Classical spins with Dzyaloshinskii–Moriya and Kitaev terms on the square lattice, with J₁, D₁ and K₂

The infinite square lattice consists of the integer points (x, y), with metric R² = x² + y². Each site has a classical unit vector S in three dimensions, and each pair of class 1 has the energy J₁ S·S′ + D₁ n·(S×S′) and each pair of class 2 has the energy K₂ S_γS′_γ. For the separation (x, y) from S to S′, n is the shortest integer vector along (x, y, 0), and γ is the axis on which n vanishes.

class | R² | example | pairs per site
1 | 1 | (0,0) to (1,0) | 2
2 | 2 | (0,0) to (1,1) | 2

Bound the ground-state energy per site, E₀, for (J₁, D₁, K₂) = (4, 4, −1), (1, 2, −3), (−5, −3, −3) and (−1, 4, −1).

Decimal bounds are rounded outwards (lower ones down, upper ones up). Gaps come from the printed bounds.

The Luttinger–Tisza method relaxes |S| = 1 on every site to ⟨|S|²⟩ = 1 on average. The energy is then a quadratic form in Fourier modes, so E₀ ≥ min λ(k), where λ is the lowest eigenvalue of Λ = ½ Σ M e^(ik·r), summed over the separations r, with M the matrix of a bond S·MS′. Here k·r = ux + vy. The nonzero upper entries are
Λ(x,x) = Λ(y,y) = J₁(cos u + cos v)
Λ(x,z) = −D₁ i sin v
Λ(y,z) = D₁ i sin u
Λ(z,z) = J₁(cos u + cos v) + 2K₂ cos u cos v

Symmetric points of the zone, with some exact eigenvalues, are:
k₁ = (0°, 0°): 2J₁ (×2), 2J₁ + 2K₂
k₂ = (180°, 0°): −2K₂, 0 (×2)
k₃ = (180°, 180°): −2J₁ (×2), 2K₂ − 2J₁

For (4, 4, −1), the largest singular value of M is √32 in class 1 and 1 in class 2, so term by term E₀ ≥ −2·√32 − 2·1 ≥ −13.32.
In floating point, λ = 6, 0, −10 at the symmetric points. The least found is −10.6110, at k = (152.2°, 152.2°). A grid of N steps along each reciprocal period misses at most B(2π/N)²/8, where B sums bounds on Λ's second derivatives in those phases. With B = 20, the grids N = 8, 64, 8192 (refined only where needed, in interval arithmetic) have the least λ = −10.4510, −10.6109, −10.6110, and so prove E₀ ≥ −12.0, −10.635, −10.6111. The eigenvector there is elliptical, with axis ratio 0.75.
Coplanar spins, optimized in the 19-site cell with periods (1,1), (−9,10) (directions not listed), have energies per site, coupling by coupling, of (−6.99613, −2.67705, −0.88996) and E ≤ −10.5631. So −10.6111 ≤ E₀ ≤ −10.5631. Relative to the size of the upper bound, the gaps were 26% (terms) and 0.45% (Luttinger–Tisza).

For (1, 2, −3), the largest singular value of M is √5 in class 1 and 3 in class 2, so term by term E₀ ≥ −2·√5 − 2·3 ≥ −10.48.
Here λ = −4, 0, −8 at the symmetric points. The least found is −8, at k₃. With B = 18, the grids N = 8, 64, 8192 each have the least λ = −8, and so prove E₀ ≥ −9.4, −8.022, −8.0001.
Collinear spins with periods (1,1), (1,−1), pointing along [0,0,−1] at (0,0); [0,0,1] at (1,0), have energies (−2, 0, −6) and E = −8. So −8.0001 ≤ E₀ ≤ −8. The gaps were 31% (terms) and 0.0013% (Luttinger–Tisza, all from the grid and rounding).

For (−5, −3, −3), the largest singular value of M is √34 in class 1 and 3 in class 2, so term by term E₀ ≥ −2·√34 − 2·3 ≥ −17.67.
Here λ = −16, 0, 4 at the symmetric points. The least found is −16, at k₁. With B = 28, the grids N = 8, 64, 8192 each have the least λ = −16, and so prove E₀ ≥ −18.2, −16.034, −16.0001.
Parallel spins along (0,0,1) have energies (−10, 0, −6) and E = −16. So −16.0001 ≤ E₀ ≤ −16. The gaps were 10% (terms) and 0.00063% (Luttinger–Tisza, all from the grid and rounding).

For (−1, 4, −1), the largest singular value of M is √17 in class 1 and 1 in class 2, so term by term E₀ ≥ −2·√17 − 2·1 ≥ −10.25.
Here λ = −4, 0, 0 at the symmetric points. The least found is −6.1590, at k = (62.3°, 62.3°). With B = 14, the grids N = 8, 64, 8192 have the least λ = −5.9453, −6.1589, −6.15896, and so prove E₀ ≥ −7.03, −6.176, −6.1590.
Coplanar spins, optimized in the 23-site cell with periods (1,1), (−11,12) (directions not listed), have energies (−0.9197, −5.0204, −0.2168) and E ≤ −6.1569. So −6.1590 ≤ E₀ ≤ −6.1569. The gaps were 66% (terms) and 0.034% (Luttinger–Tisza).